Relaxation rate of a birth–death process with cooperative self-activation

A count n = 0, 1, 2, … rises by one at rate b(n) = 3 + 4n²/(n² + 25) (inflow + cooperative self-activation) and falls by one at rate d(n) = 0.1n(n + 1) (recombination with an excess partner). Bound the generator's gap Δ, with no cut-off on n.

Bounds are rounded outwards (lower ones down, upper ones up), and the constant B in Hardy's inequality is rounded up. Percentages come from the printed bounds.

For any observable f, the differences f(n+1) − f(n) decay under a tridiagonal matrix whose row n is −d(n), a(n) = b(n) + d(n+1), −b(n+1). Constants drop out, so its lowest level is Δ. A positive trial vector with successive ratios v(n) gives Chen's Barta-type bound Δ ≥ inf κ(n), κ = a(n) − d(n)/v(n−1) − b(n+1)v(n).
With v = 1, κ = (n⁵ + 3n⁴ + 53n³ + 101n² − 300n + 150)/[5(n² + 25)(n² + 2n + 26)], and runs 3/65, 4/1885, 0.0929, 0.298, 23/41, 0.839, …. Its least value is at n = 1, so Δ ≥ 4/1885.

From π(n+1)/π(n) = b(n)/d(n+1), the equilibrium π runs 0.00021, 0.0032, 0.017, 0.050, 0.101, 0.154, 0.184, 0.176, 0.138, 0.090, 0.050, 0.023, 0.0094, 0.0033, …, with median 6. Hardy's inequality gives Δ ≥ 1/(4B), where B is the largest product of a tail's probability and the resistance Σ1/(πb) between it and the median. From the unrounded π, the largest on each side are 0.1717 × 3.459 for n ≤ 4 and 0.3148 × 2.024 for n ≥ 8. So Δ ≥ 1/(4 × 0.638) ≥ 0.391.

To force κ ≥ x, take p(n) = b(n+1)v(n) from the pivots p(n) = a(n) − x − b(n)d(n)/p(n−1). Long values of b, d and a are shown to five digits, but used unrounded:
n | b | d | a | p at x = 1.03, rounded down | at 1.04, up
0 | 3 | 0 | 3.2 | 2.17 | 2.16
1 | 41/13 | 0.2 | 244/65 | 2.433 | 2.422
2 | 103/29 | 0.6 | 689/145 | 2.845 | 2.832
3 | 69/17 | 1.2 | 103/17 | 3.316 | 3.299
4 | 187/41 | 2 | 310/41 | 3.78 | 3.756
5 | 5 | 3 | 9.2 | 4.201 | 4.167
6 | 327/61 | 4.2 | 3343/305 | 4.571 | 4.518
7 | 209/37 | 5.6 | 2377/185 | 4.898 | 4.808
8 | 523/89 | 7.2 | 1324/89 | 5.208 | 5.037
9 | 321/53 | 9 | 904/53 | 5.56 | 5.195
10 | 6.2 | 11 | 19.4 | 6.103 | 5.232
11 | 461/73 | 13.2 | 7999/365 | 7.226 | 4.943
12 | 1083/169 | 15.6 | 24.608 | – | 3.344
13 | 629/97 | 18.2 | 2666/97 | – | −8.848
As p(11) ≥ b(12), continue with v = 1. Then κ(12 + j) − 1.03 ≥ (20j⁵ + 1157j⁴ + 27590j³ + 335959j² + 2056570j + 4897402)/[100(j² + 26j + 194)(j² + 24j + 169)] ≥ 0, so Δ ≥ 1.03. The pivot −8.848 shows that a finite block has a level at or below 1.04, so Δ ≤ 1.04.

The same two tests, with x optimized:
pivots kept | tail v | Δ ≥ | Δ ≤ | width over the best upper bound | seconds
3 | 1 | 0.0792 | 2.25 | 209% | 0.2
5 | 1 | 0.432 | 1.71 | 123% | 0.2
8 | 1 | 0.898 | 1.25 | 34% | 0.2
10 | 1 | 1.010 | 1.101 | 8.8% | 0.2
13 | 1 | 1.03663 | 1.0417 | 0.49% | 0.2
15 | 1 | 1.03748 | 1.03787 | 0.038% | 0.2
18 | 1 | 1.03753 | 1.03754 | <0.001% | 0.2

So 1.03753 ≤ Δ ≤ 1.03754, a width of under 0.001% of the upper bound. Hardy reaches 38% of that bound, and v = 1 reaches 0.20%. The test function n has ⟨b⟩/Var n ≈ 5.38/4.59, about 1.13 times that bound (uncertified).